Certified correlations of a spin-½ Heisenberg strip with three sites, one triangle and two squares per cell

Each cell n ∈ ℤ has spins aₙ, bₙ and cₙ of length ½ (ħ = 1), and

H = Σₙ [0.5 (aₙ·bₙ + aₙ·aₙ₊₁ + cₙ·aₙ₊₁) + aₙ·bₙ₊₁ + bₙ·cₙ + bₙ·cₙ₊₁].

Bound the mean of O = bₙ·aₙ₊₁, averaged over n, in every ground state, and then other correlations.

Bounds are rounded outwards (lower ones down, upper ones up). Widths come from the printed bounds.

The spectrum of O runs from −0.75 to 0.25. A matrix-product state of bond dimension χ = 48 has energy at most U = −1.2986 per cell. A ground state of H is a trial state for H + tΣₙO, so if that operator's energy is at least L(t), then t⟨O⟩ ≥ L(t) − U.

For t = 2, that operator is the sum of the translates of

K = −0.2 a₁·b₁ + 0.7 a₂·b₂ + 0.39 a₁·a₂ + 0.11 a₂·a₃ + a₁·b₂ + 0.5 b₁·c₁ + 0.5 b₂·c₂ + b₁·c₂ + 0.31 c₁·a₂ + 0.19 c₂·a₃ + 1.18 b₁·a₂ + 0.82 b₂·a₃.

The sectors of K begin at −2.102 for total spin ½, −2.083 for 3/2, −0.541 for 5/2 and 1.625 for 7/2. So ⟨O⟩ ≥ (−2.102 + 1.2986)/2 ≥ −0.402.

Averaged over translations, any state's density matrix on the consecutive sites c₁, a₂, b₂, c₂, a₃, b₃, c₃, a₄, b₄, c₄, a₅ (written c₁…a₅) has equal marginals on its first and last eight spins. Minimizing the energy over all such matrices, at round values of t picked with hindsight from the optimization below, gives:

t | L(t) | ⟨O⟩
−2 | −1.714 | ≤ 0.208
−1 | −1.496 | ≤ 0.198
−0.5 | −1.405 | ≤ 0.213
0.2 | −1.3275 | ≥ −0.145
0.5 | −1.331 | ≥ −0.065
1 | −1.408 | ≥ −0.110

With t optimized for each side, and shown rounded, the interval closes as follows. Each row rests on separate certificates, which are not printed. At infinite t, H drops out, which leaves a bound on O alone, such as an end of its spectrum. Widths are fractions of the operator's spectral range.

best cluster tried of each length, by L(0) | L(0) | best t (lower, upper) | ⟨O⟩ | width | time
a₁…c₂ | −1.917 | 1.345, −∞ | −0.465 to 0.25 | 72% | 0.05 s
a₁…a₃ | −1.642 | 1.567, −47 | −0.359 to 0.25 | 61% | 0.08 s
b₁…c₃ | −1.632 | 1.47, −5.5 | −0.372 to 0.238 | 61% | 0.1 s
a₁…c₃ | −1.393 | 0.735, −2.54 | −0.103 to 0.229 | 33% | 0.2 s
a₁…a₄ | −1.379 | 0.696, −1.71 | −0.091 to 0.209 | 30% | 0.5 s
c₁…a₅ | −1.341 | 0.517, −0.96 | −0.063 to 0.197 | 26% | 2 s

Without any U, c₁…a₅ allows −0.75 to 0.25; with U = −0.754 (χ = 1), −0.536 to 0.25; with U = −0.974 (χ = 2), −0.402 to 0.25; with U = −1.145 (χ = 4), −0.263 to 0.25; with U = −1.246 (χ = 8), −0.145 to 0.234.

The same method bounds other means. The last two columns, from the density matrix that gives L(0) and from the trial state, are uncertified.

operator | spectral range | proved on c₁…a₅ | width | at L(0) | trial state
aₙ·bₙ | 1 | −0.273 to 0.023 | 30% | −0.121 | −0.120
aₙ·aₙ₊₁ | 1 | −0.298 to 0.146 | 44% | 0.003 | −0.018
aₙ·bₙ₊₁ | 1 | −0.571 to −0.215 | 36% | −0.435 | −0.410
bₙ·cₙ | 1 | −0.477 to −0.118 | 36% | −0.284 | −0.321
bₙ·cₙ₊₁ | 1 | −0.557 to −0.156 | 40% | −0.379 | −0.341
cₙ·aₙ₊₁ | 1 | −0.493 to −0.158 | 34% | −0.367 | −0.315
aₙ·cₙ | 1 | −0.173 to 0.105 | 28% | −0.022 | −0.017
bₙ·aₙ₊₁ | 1 | −0.063 to 0.197 | 26% | 0.089 | 0.087
cₙ·bₙ₊₁ | 1 | −0.143 to 0.142 | 29% | 0.026 | 0.007

The signs of ⟨aₙ·bₙ⟩, ⟨aₙ·aₙ₊₁⟩, ⟨aₙ·cₙ⟩, ⟨bₙ·aₙ₊₁⟩ and ⟨cₙ·bₙ₊₁⟩ stay open.